3-state Potts model on the lattice of corner-sharing octahedra, with J₁, J₂ and J₃

The infinite lattice of corner-sharing octahedra consists of the integer points (x, y, z) with exactly one odd coordinate, with metric R² = x² + y² + z². Each site has one of 3 colours s, and H = Σ J δ(sᵢ, sⱼ), counting each pair once, with couplings labelled by symmetry class.

class | R² | example | pairs per site
1 | 2 | (1,0,0) to (0,1,0) | 4
2 | 4 | (0,1,0) to (2,1,0), ends share 2 class-1 neighbours | 2
3 | 6 | (2,1,0) to (0,0,1) | 8

Bound the ground-state energy per site, E₀, for (J₁, J₂, J₃) = (−3, 1, 1), (2, 1, −2), (10, 6, 1) and (−4, 1, 4).

With spatial averages P = ⟨δ(sᵢ, sⱼ)⟩, the energy per site is E = 4J₁P₁ + 2J₂P₂ + 8J₃P₃. An inequality that holds in every state of a small cluster can be averaged over all the cluster's symmetry images. That makes it a linear constraint on these moments in any configuration, periodic or not. Below, a, b, c, … are the values on a cluster's sites, in order, and brackets give the classes of their pairs. Each step adds a constraint that the last optimum violates, and minimizes E again. The steps were picked from a wider search, with the final certificate known.

For (−3, 1, 1), E = −12P₁ + 2P₂ + 8P₃. Term by term, E ≥ −12 at the moments (P₁, P₂, P₃) = (1, 0, 0).
On the triangle a (1,0,0), b (2,1,0), c (0,0,1) [ab, ac in class 1; bc in 3], weights −1, 1, 1 give ⟨Σ N²⟩ = 3 − 4P₁ + 2P₃ ≥ 1, or L₁ = 1 − 2P₁ + P₃ ≥ 0. Here N is the total weight of the sites of one colour, and 3 integers with a given sum have the least Σ N² when as equal as possible. It was −1 at the last optimum; now linear programming gives E ≥ −6 at (1/2, 0, 0).
On the tetrahedron a (2,1,0), b (0,0,1), c (0,2,1), d (2,1,2) [ad, bc in 2; ab, ac, bd, cd in 3], unit weights give ⟨Σ N²⟩ = 4 + 4P₂ + 8P₃ ≥ 4+1+1, or L₂ = −1 + 2P₂ + 4P₃ ≥ 0. It was −1; now E ≥ −11/2 at (5/8, 0, 1/4).
On (1,0,0), (0,1,0), (2,1,0) [ab, ac in 1; bc in 2], weights −1, 1, 1 give ⟨Σ N²⟩ = 3 − 4P₁ + 2P₂ ≥ 1, or L₃ = 1 − 2P₁ + P₂ ≥ 0. It was −1/4; now E ≥ −16/3 at (7/12, 1/6, 1/6).
The certificate is E + 16/3 = (16/3)L₁ + (2/3)L₂ + (2/3)L₃, in which no term is negative. From above, a search of periodic cells suggests colour 1 at (1,0,0), (0,1,0), (0,3,0), (0,0,1), (2,0,1), (1,0,2); colour 2 at (3,0,0), (0,2,1), (0,1,2), (1,2,2), (0,3,2), (0,2,3); otherwise colour 3, with periods (2,0,2), (0,4,0), (−2,2,4) (18-site cell). Per cell 42 of 72, 6 of 36 and 24 of 144 pairs are alike, which matches the optimum, so E₀ = −16/3.
Relative to the ordering energy (a uniformly random configuration’s energy minus this one’s), −2/3 + 16/3 = 14/3, the gap went 143%, 14%, 3.6%, 0, and dropping one constraint reopens it to 100% (L₁), 14% (L₂) or 3.6% (L₃). For general couplings the multipliers are (8J₃ − 4J₁ − 4J₂)/3 on L₁, (J₁ + J₂ + 4J₃)/3 on L₂ and (4J₂ − 2J₁ − 8J₃)/3 on L₃. Varying J₂ alone, the proof holds for 1/2 ≤ J₂ ≤ 5.

For (2, 1, −2), E = 8P₁ + 2P₂ − 16P₃. With L₁ to L₃, E ≥ −16 at (0, 0, 1).
On (2,1,0), (1,2,0), (0,0,1) [ab in 1; ac, bc in 3], weights 1, 1, −1 give ⟨Σ N²⟩ = 3 + 2P₁ − 4P₃ ≥ 1, or L₄ = 1 + P₁ − 2P₃ ≥ 0. It was −1; now E ≥ −8 at (0, 0, 1/2).
On the square a (1,0,0), b (0,1,0), c (2,1,0), d (1,2,0) [ab, ac, bd, cd in 1; ad, bc in 2], unit weights give ⟨Σ N²⟩ = 4 + 8P₁ + 4P₂ ≥ 4+1+1, or L₅ = −1 + 4P₁ + 2P₂ ≥ 0. It was −1, but (1/4, 0, 5/8) still reaches −8.
On (1,2,0), (0,0,1), (2,0,1) [bc in 2; ab, ac in 3], weights −1, 1, 1 give ⟨Σ N²⟩ = 3 + 2P₂ − 4P₃ ≥ 1, or L₆ = 1 + P₂ − 2P₃ ≥ 0. It was −1/4; now E ≥ −23/3 at (1/6, 1/6, 7/12).
The certificate is E + 23/3 = (20/3)L₄ + (1/3)L₅ + (4/3)L₆. Take colour 1 at (2,1,0), (2,3,0), (0,0,1), (1,2,2), (3,2,2), (0,0,3); colour 2 at (0,1,0), (0,3,0), (2,2,1), (1,0,2), (3,0,2), (2,2,3); otherwise colour 3, with periods (4,0,0), (0,4,0), (0,0,4) (24-site cell). Per cell 16 of 96, 8 of 48 and 112 of 192 pairs are alike, which matches the optimum, so E₀ = −23/3.
Relative to the ordering energy, −2 + 23/3 = 17/3, the gap went 147%, 5.9%, 5.9%, 0, and dropping one constraint reopens it to 112% (L₄), 5.9% (L₅) or 5.9% (L₆). The simpler choice of colour 1 at (0,1,0), (0,3,0), (0,0,1), (1,0,2), (1,2,2), (0,0,3); otherwise colour 2, with periods (2,2,0), (2,−2,0), (2,0,4) (12-site cell) has moments (1/3, 1/3, 2/3), so the certificate's nonzero term is L₅ = 1, and it lies (1/3)·1 = 1/3 above the lower bound.

For (10, 6, 1), E = 40P₁ + 12P₂ + 8P₃. With L₁ to L₆, E ≥ 6 at (0, 1/2, 0).
On the tetrahedron a (1,0,0), b (0,1,0), c (2,1,0), d (0,0,1) [ab, ac, ad, bd in 1; bc in 2; cd in 3], unit weights give ⟨Σ N²⟩ = 4 + 8P₁ + 2P₂ + 2P₃ ≥ 4+1+1, or L₇ = −1 + 4P₁ + P₂ + P₃ ≥ 0. It was −1/2; now E ≥ 10 at (0, 1/2, 1/2).
On a (1,0,0), b (0,1,0), c (1,2,0), d (2,0,1), e (0,1,2), with [ab] for δ(a, b), add these lines, whose means follow the arrows:
  2([ab] + [ad] + [bc]) → 6P₁
  −2[be] → −2P₂
  −([cd] + [ce] + [de]) − 2[ae] → −5P₃
Over 3⁵ states the least sum is −3, so L₈ = 3 + 6P₁ − 2P₂ − 5P₃ ≥ 0. It was −1/2, but (1/40, 9/20, 9/20) still reaches 10.
On a (1,0,0), b (0,1,0), c (2,1,0), d (0,0,1), e (2,0,1) [ab, ac, ad, ae, bd, ce in 1; bc, de in 2; be, cd in 3], unit weights give ⟨Σ N²⟩ = 5 + 12P₁ + 4P₂ + 4P₃ ≥ 4+4+1, or L₉ = −1 + 3P₁ + P₂ + P₃ ≥ 0. It was −1/40; now E ≥ 154/15 at (1/30, 13/30, 7/15).
On a (1,0,0), b (0,1,0), c (2,1,0), d (1,2,0), e (0,0,1), f (2,0,1), g (0,2,1), k (1,0,2), l (0,1,2), add:
  14([ab] + [ae] + [be]) + 10([ac] + [af] + [bd] + [bg] + [ek] + [el]) + 8([cd] + [fk] + [gl]) + 4([cf] + [dg] + [kl]) → 138P₁
  8([ad] + [ak] + [bc] + [bl] + [ef] + [eg]) → 48P₂
  4([ag] + [al] + [bf] + [bk] + [ce] + [de]) + [cg] + [ck] + [df] + [dl] + [fl] + [gk] → 30P₃
Over 3⁹ states the least sum is 42, so L₁₀ = −7 + 23P₁ + 8P₂ + 5P₃ ≥ 0. It was −13/30; now E ≥ 32/3 at (0, 2/3, 1/3).
The certificate is E − 32/3 = (16/39)L₈ + (212/39)L₉ + (12/13)L₁₀. Take colour 1 where 2x + z ≡ 0 mod 4; colour 2 for 1, 3; otherwise colour 3 (6-site cell). Per cell 0 of 24, 8 of 12 and 16 of 48 pairs are alike, which matches the optimum, so E₀ = 32/3.
Relative to the ordering energy, 20 − 32/3 = 28/3, the gap went 50%, 7.1%, 7.1%, 4.3%, 0, and dropping one constraint reopens it to 4.3% (L₁₀). Dropping just L₈ or L₉ costs nothing. The simpler choice of colour 1 at (1,0,0); colour 2 at (0,0,1); otherwise colour 3, with periods (2,0,0), (0,2,0), (0,0,2) (3-site cell) has moments (0, 1, 0), so the certificate's nonzero terms are L₈ = 1 and L₁₀ = 1, and it lies (16/39)·1 + (12/13)·1 = 4/3 above the lower bound.

For (−4, 1, 4), E = −16P₁ + 2P₂ + 32P₃. With L₁ to L₁₀, E ≥ −7 at (1/2, 1/2, 0).
On a (1,0,0), b (0,1,0), c (1,2,0), d (0,0,1), e (2,0,1), add:
  −([ab] + [ad] + [bd]) − 2[ae] → −5P₁
  −2[ac] → −2P₂
  2([be] + [cd] + [ce]) → 6P₃
Over 3⁵ states the least sum is −3, so L₁₁ = 3 − 5P₁ − 2P₂ + 6P₃ ≥ 0. It was −1/2; now E ≥ −17/3 at (8/15, 11/30, 1/15).
On a (1,0,0), b (0,1,0), c (2,1,0), d (1,2,0), e (0,0,1), f (2,0,1), g (0,2,1), k (2,2,1), l (1,0,2), m (0,1,2), o (2,1,2), p (1,2,2), add:
  −([ab] + [ac] + [ae] + [af] + [bd] + [be] + [bg] + [cd] + [cf] + [ck] + [dg] + [dk] + [el] + [em] + [fl] + [fo] + [gm] + [gp] + [ko] + [kp] + [lm] + [lo] + [mp] + [op]) → −24P₁
  2([ag] + [ak] + [am] + [ao] + [bf] + [bk] + [bl] + [bp] + [ce] + [cg] + [cl] + [cp] + [de] + [df] + [dm] + [do] + [eo] + [ep] + [fm] + [fp] + [gl] + [go] + [kl] + [km]) → 48P₃
Over 3¹² states the least sum is −8, so L₁₂ = 1 − 3P₁ + 6P₃ ≥ 0. It was −1/5; now E ≥ −43/9 at (5/9, 5/18, 1/9).
On the sites of L₁₂, add:
  −([ab] + [ac] + [ae] + [af] + [bd] + [be] + [bg] + [cd] + [cf] + [ck] + [dg] + [dk] + [el] + [em] + [fl] + [fo] + [gm] + [gp] + [ko] + [kp] + [lm] + [lo] + [mp] + [op]) → −24P₁
  [ag] + [ak] + [am] + [ao] + [bf] + [bk] + [bl] + [bp] + [ce] + [cg] + [cl] + [cp] + [de] + [df] + [dm] + [do] + [eo] + [ep] + [fm] + [fp] + [gl] + [go] + [kl] + [km] → 24P₃
Over 3¹² states the least sum is −10, so L₁₃ = 5 − 12P₁ + 12P₃ ≥ 0. It was −1/3; now E ≥ −14/3 at (1/2, 1/3, 1/12).
The certificate is E + 14/3 = L₂ + 4L₁₂ + (1/3)L₁₃. Take colour 1 at (1,0,0), (3,0,0), (0,1,0), (1,2,0), (3,2,0), (0,3,0), (0,0,1), (0,0,3); colour 2 at (0,2,1), (1,0,2), (3,0,2), (0,1,2), (1,2,2), (3,2,2), (0,3,2), (0,2,3); otherwise colour 3, with periods (4,0,0), (0,4,0), (0,0,4) (24-site cell). Per cell 48 of 96, 16 of 48 and 16 of 192 pairs are alike, which matches the optimum, so E₀ = −14/3.
Relative to the ordering energy, 6 + 14/3 = 32/3, the gap went 22%, 9.4%, 1.0%, 0, and dropping one constraint reopens it to 6.3% (L₂), 7.5% (L₁₂) or 1.0% (L₁₃). In this structure (1,2,0), (1,0,2), (3,2,0) and (3,0,2) and their periodic copies can each change at no cost, and no two share a term, so the residual entropy is at least (1/6) ln 2 per site.

The searches whose results were kept took 1 s.